The ground-state spin of Fe₈ as a sulfide-bridged trigonal prism with both ends capped

All 8 sites are Fe³⁺ (s = 5/2). H = Σ J Sᵢ·Sⱼ over 15 bonds (model values, cm⁻¹):
J = 300 on 1–2, 1–3, 1–4, 5–8, 6–8, 7–8
J = 250 on 5–6, 5–7, 6–7
J = 200 on 2–3, 2–4, 2–5, 3–4, 3–6, 4–7
Without diagonalizing, which total spin from 0 to 20 has the least energy E(S)? M is the total Sᶻ.

Bounds, including those in the coupled state's steps, are rounded outwards (lower ones down, upper ones up) unless marked “about”. Differences and the percentage come from the printed bounds.

Lieb–Mattis fails on the loop 1–2–3–1, with its 3 antiferromagnetic bonds. A best collinear state turns 3, 4, 5, 8 down and frustrates 1–2, 3–4, 5–8, 6–7, for an energy −23437.5 + 2×6562.5 = −10312.5 and |M| = 0.

S(A) sums the spins on the sites A, and a ⊗ b → c gives the sizes of two spins and of their sum. In a coupled state Sᵢ acts as gᵢS(A) (projection theorem), with g = 1 at first. Joining A to B adds the energy K times the product S(A)·S(B), where K = Σ J gᵢgⱼ over the bonds between them:
  Align S(2,3) to 5: g = 1/2, inner bonds 200×6.25 = 1250.
  Align S(5,6) to 5: g = 1/2, inner bonds 250×6.25 = 1562.5.
  S(5,6) with S₈, 5 ⊗ 5/2 → 5/2: product (8.75 − 30 − 8.75)/2 = −15, K = 2×300×(1/2) = 300, energy −4500; g scales by (30 − 15)/8.75 = 12/7 and −5/7.
  S₄ with S(5,6,8), 5/2 ⊗ 5/2 → 5: product (30 − 8.75 − 8.75)/2 = 6.25, K = 0, energy 0; g scales by 1/2 and 1/2.
  S₁ with S(2,3), 5/2 ⊗ 5 → 5/2: product (8.75 − 8.75 − 30)/2 = −15, K = 2×300×(1/2) = 300, energy −4500; g scales by (8.75 − 15)/8.75 = −5/7 and 12/7.
  S(1,2,3) with S₇, 5/2 ⊗ 5/2 → 5: product (30 − 8.75 − 8.75)/2 = 6.25, K = 0, energy 0; g scales by 1/2 and 1/2.
  S(1,2,3,7) with S(4,5,6,8), 5 ⊗ 5 → 0: product (0 − 30 − 30)/2 = −30, K = 2×300×(−5/14)×(1/2) + 2×200×(3/7)×(1/2) + 2×200×(3/7)×(3/7) + 200×(1/2)×(1/2) + 2×250×(3/7)×(1/2) = 10250/49, energy < −6275.5.
So min E ≤ 1250 + 1562.5 − 2×4500 − 6275.5 = −12463, with S = 0. A matrix-product state certifies E(0) ≤ −13059. Any sector with a lower bound above that is out.

Split H − 1150M into solvable pieces, whose minima add up to a lower bound. M′ is a piece's own M:
  200 S₂·S₅ − 250M′ is least at 5/2 ⊗ 5/2 → 1: 200×(−7.75) − 250×1 = −1800; likewise S₃·S₆ and S₄·S₇
  50 S(1,2,3)² − 250M′ is least at spin 3/2: 50×3.75 − 250×(3/2) = −187.5; likewise S(1,2,4)² and S(1,3,4)²
  25 S(5,6,8)² − 150M′ is least at spin 5/2: 25×8.75 − 150×(5/2) = −156.25; likewise S(5,7,8)² and S(6,7,8)²
  50 S(1,2,3,4)² − 400M′ is least at spin 3: 50×12 − 400×3 = −600
  100 S(5,6,7,8)² − 600M′ is least at spin 2: 100×6 − 600×2 = −600
Bonds in several pieces get their full J: 3×100 = 300 on 1–2; 2×100 = 200 on 2–3; 200 + 50 = 250 on 5–6; 200 + 2×50 = 300 on 5–8 (and bonds equivalent by symmetry). The pieces' fields total 400 + 3×250 = 1150 on 1, 2, 3, 4; 600 + 250 + 2×150 = 1150 on 5, 6, 7; 600 + 3×150 = 1050 on 8. The field missing on single spins costs at most 100×(5/2) = 250. Subtract the squares' s(s+1) terms, 11156.25. The sum is −3×1800 − 3×187.5 − 3×156.25 − 600 − 600 − 250 − 11156.25 = −19037.5, so at M = S, E(S) ≥ −19037.5 + 1150S. That reaches −13059 at S ≈ 5.20, and excludes S ≥ 6.

A moment bound minimizes ⟨H⟩ requiring only ⟨O†O⟩ ≥ 0 for spin polynomials O of a given degree (at degree 3, scalars and vectors on connected sites), and that S² acts as S(S+1) in the moments used. Optimality adds two facts about a sector's lowest state: ⟨[H, Sᵢ·Sⱼ×Sₖ]⟩ = 0, and ⟨[O, [H, O]]⟩ ≥ 0 for O = Σ c Sᵢ·Sⱼ. Certified bounds on E(S) (costs are for S = 0), with a dash where one wasn't run:
S | multiplets | degree 1 (9 moments, <0.1 s) ≥ | degree 2 (100, <0.1 s) ≥ | + optimality (100, 0.1 s) ≥ | + degree 3 (556, 2 s) ≥ | trial ≤
0 | 2666 | −14657 | −13271 | −13237 | −13110 | −13059
1 | 7700 | −14601 | −13152 | −13123 | −12979 | −12909
2 | 11,900 | −14311 | −12823 | – | – | –
3 | 14,875 | −13819 | −12314 | – | – | –
4 | 16,429 | −13143 | −11629 | – | – | –
5 | 16,576 | −12298 | – | – | – | –
The spins not listed are already excluded.

Degree 1 removes S = 5; degree 2 removes S = 2, 3 and 4; optimality removes none; degree 3 removes S = 1. E(0) is enclosed to 51 cm⁻¹ (0.39% of 13059). So the ground state has S = 0, as the collinear state suggests. The lowest level of another spin lies between −12979 + 13059 = 80 and −12909 + 13110 = 201 cm⁻¹ higher. In H − hM, no higher spin crosses before h = 80 cm⁻¹, about 86 T at g = 2 (0.9337 cm⁻¹ per tesla).

Uncertified, symmetrized ⟨Sᵢ·Sⱼ⟩ at S = 0 in the last relaxation (trial state in brackets), for one bond of each symmetry class: −3.67 (−3.64) on 1–2, −1.49 (−1.49) on 2–3, −7.49 (−7.49) on 2–5, −1.50 (−1.49) on 5–6, −3.66 (−3.64) on 5–8.